Certifying the spin gap of a C₉H₇ radical with one square and one pentagon in the Hubbard model

The molecule is C₉H₇, with the SMILES [CH2]C=C1C=C2C=CC2=C1. Its nine carbons, numbered in that order, have one π orbital each, and the 10 bonds are 1–2–…–9, 3–9 and 5–8. The Hamiltonian is H = −t Σ hᵢⱼ + U Σ nᵢ↑nᵢ↓, where hᵢⱼ = Σσ (c†ᵢσ cⱼσ + h.c.) hops along a bond. Here t = 1 and U = 4, so energies are in units of t.

For nine π electrons in this finite lattice model, E(S) is the lowest energy with total spin S. Which spin lies lowest, and by how much?

Bounds are rounded outwards (lower ones down, upper ones up). Gaps and percentages come from the rounded numbers.

The Hückel levels are −2.4239, −1.6579, −0.8137, −0.8019, 0, 0.5550, 0.9368, 1.9587 and 2.2470, so nine free electrons leave an open shell, with one in the orbital at 0. That level is spanned by |1⟩ − |3⟩ + |5⟩ − |6⟩ − |7⟩ + |8⟩. The odd ring on atoms 3, 4, 5, 8 and 9 puts the graph outside Lieb's theorem. The table has the first four of the five possible spins.

S | multiplets | free electrons | E(S) ≤ (numerical eigenvector)
1/2 | 8,820 | −11.39 | −5.232
3/2 | 5,760 | −10.04 | −4.575
5/2 | 1,215 | −8.29 | −3.870
7/2 | 80 | −4.67 | −2.158

The trial states suggest Δ = E(3/2) − E(1/2) ≈ 0.657, but a positive lower bound on Δ needs a lower bound on E(3/2) above −5.232. We minimize ⟨H⟩ over moments for which ⟨A†B⟩ is a positive semidefinite matrix, and verify the dual solution in interval arithmetic. The sector enters as ⟨A†Z⟩ = 0 for Z = Σnᵢ − 9 and the total Sᶻ − S and S⁺, which annihilate a multiplet's top state. Moments are averaged over the symmetry (4↔9, 5↔8, 6↔7). Rung 0 draws A and B from 1, cᵢσ, nᵢ, nᵢ↑nᵢ↓, cᵢ↑cᵢ↓ and the spins Sᵢ, and each later rung adds a family, all together with adjoints, spin-rotated images and i ↔ j.

rung | added | moments | seconds | E(1/2) ≥ | E(3/2) ≥ | Δ ≥ | Δ ≤
0 | – | 282 and 282 | 0.4 | −11.365 | −9.989 | −4.757 | 6.790
1 | nᵢ↓cᵢ↑ on the 9 atoms | 402 and 402 | 0.4 | −6.164 | −5.514 | −0.282 | 1.589
2 | Sᶻᵢcⱼ↑ + S⁻ᵢcⱼ↓ on the 10 bonds | 888 and 888 | 2.2 | −5.648 | −5.033 | 0.199 | 1.073
3 | Sᶻᵢcₖ↑ + S⁻ᵢcₖ↓ on the 12 pairs i, k two bonds apart | 1894 and 1894 | 14 | −5.497 | −4.948 | 0.284 | 0.922
4 | c†c and cc on all 36 pairs (the D, Q and G conditions) | 3941 and 3941 | 146 | −5.450 | −4.844 | 0.388 | 0.875

Rung 2 is the first to prove Δ > 0, and the last bracket is 74% as wide as the expected gap. For the other spins, rung 1 without the condition on S⁺ gives E(S) ≥ −4.371 for all S ≥ 5/2. So the ground state is a doublet, and these bounds put every other spin at least 0.388 higher. The differences of each rung's two lower bounds, 0.650, 0.615, 0.549 and 0.606 from rung 1 on, are only estimates. At rung 3, a rotation-invariant mixture with only ⟨S²⟩ ≥ 15/4 has 890 moments and gives E(3/2) ≥ −5.481, a loss of 0.533. Keeping Sᶻ = 3/2 but dropping the condition on S⁺ gives −4.949, a loss of 0.001.

Some uncertified moments at rung 4, beside the symmetry-averaged trial states', are:

moment | S = 1/2, optimum | S = 1/2, trial | S = 3/2, optimum | S = 3/2, trial
⟨Sᶻ₁⟩ | 0.141 | 0.190 | 0.251 | 0.064
⟨Sᶻ₂⟩ | −0.043 | −0.094 | 0.074 | 0.015
⟨Sᶻ₃⟩ | 0.112 | 0.200 | 0.058 | −0.001
⟨Sᶻ₄⟩ | −0.004 | −0.087 | 0.203 | 0.236
⟨Sᶻ₅⟩ | 0.083 | 0.132 | 0.126 | 0.199
⟨Sᶻ₆⟩ | 0.066 | 0.058 | 0.230 | 0.276
⟨h₁₂⟩ | 1.203 | 1.227 | 0.895 | 1.236
⟨h₂₃⟩ | 0.811 | 0.793 | 0.909 | 0.708
⟨h₃₄⟩ | 0.846 | 0.793 | 0.793 | 0.933
⟨h₄₅⟩ | 1.039 | 1.121 | 0.757 | 0.486
⟨h₅₆⟩ | 0.751 | 0.685 | 0.776 | 0.761
⟨h₅₈⟩ | 0.561 | 0.512 | 0.700 | 0.844
⟨h₆₇⟩ | 1.011 | 1.143 | 0.683 | 0.687
electrons per orbital at −0.8137 | 1.638 | 1.637 | 1.370 | 1.562
electrons per orbital at −0.8019 | 1.623 | 1.672 | 1.347 | 1.108
electrons per orbital at 0.0000 | 0.975 | 1.016 | 0.973 | 1.014
electrons per orbital at 0.5550 | 0.468 | 0.389 | 0.796 | 0.897
electrons per orbital at 0.9368 | 0.316 | 0.316 | 0.526 | 0.415

For other values of U the first rungs give these lower bounds on Δ.

U | E(1/2) ≤ | E(3/2) ≤ | difference | rung 1 | rung 2 | rung 3
1 | −9.347 | −8.229 | 1.118 | 0.851 | 0.989 | 1.026
2 | −7.641 | −6.720 | 0.921 | 0.347 | 0.643 | 0.697
8 | −2.994 | −2.667 | 0.327 | −0.491 | −0.018 | 0.089
16 | −1.590 | −1.414 | 0.176 | −0.299 | −0.006 | 0.074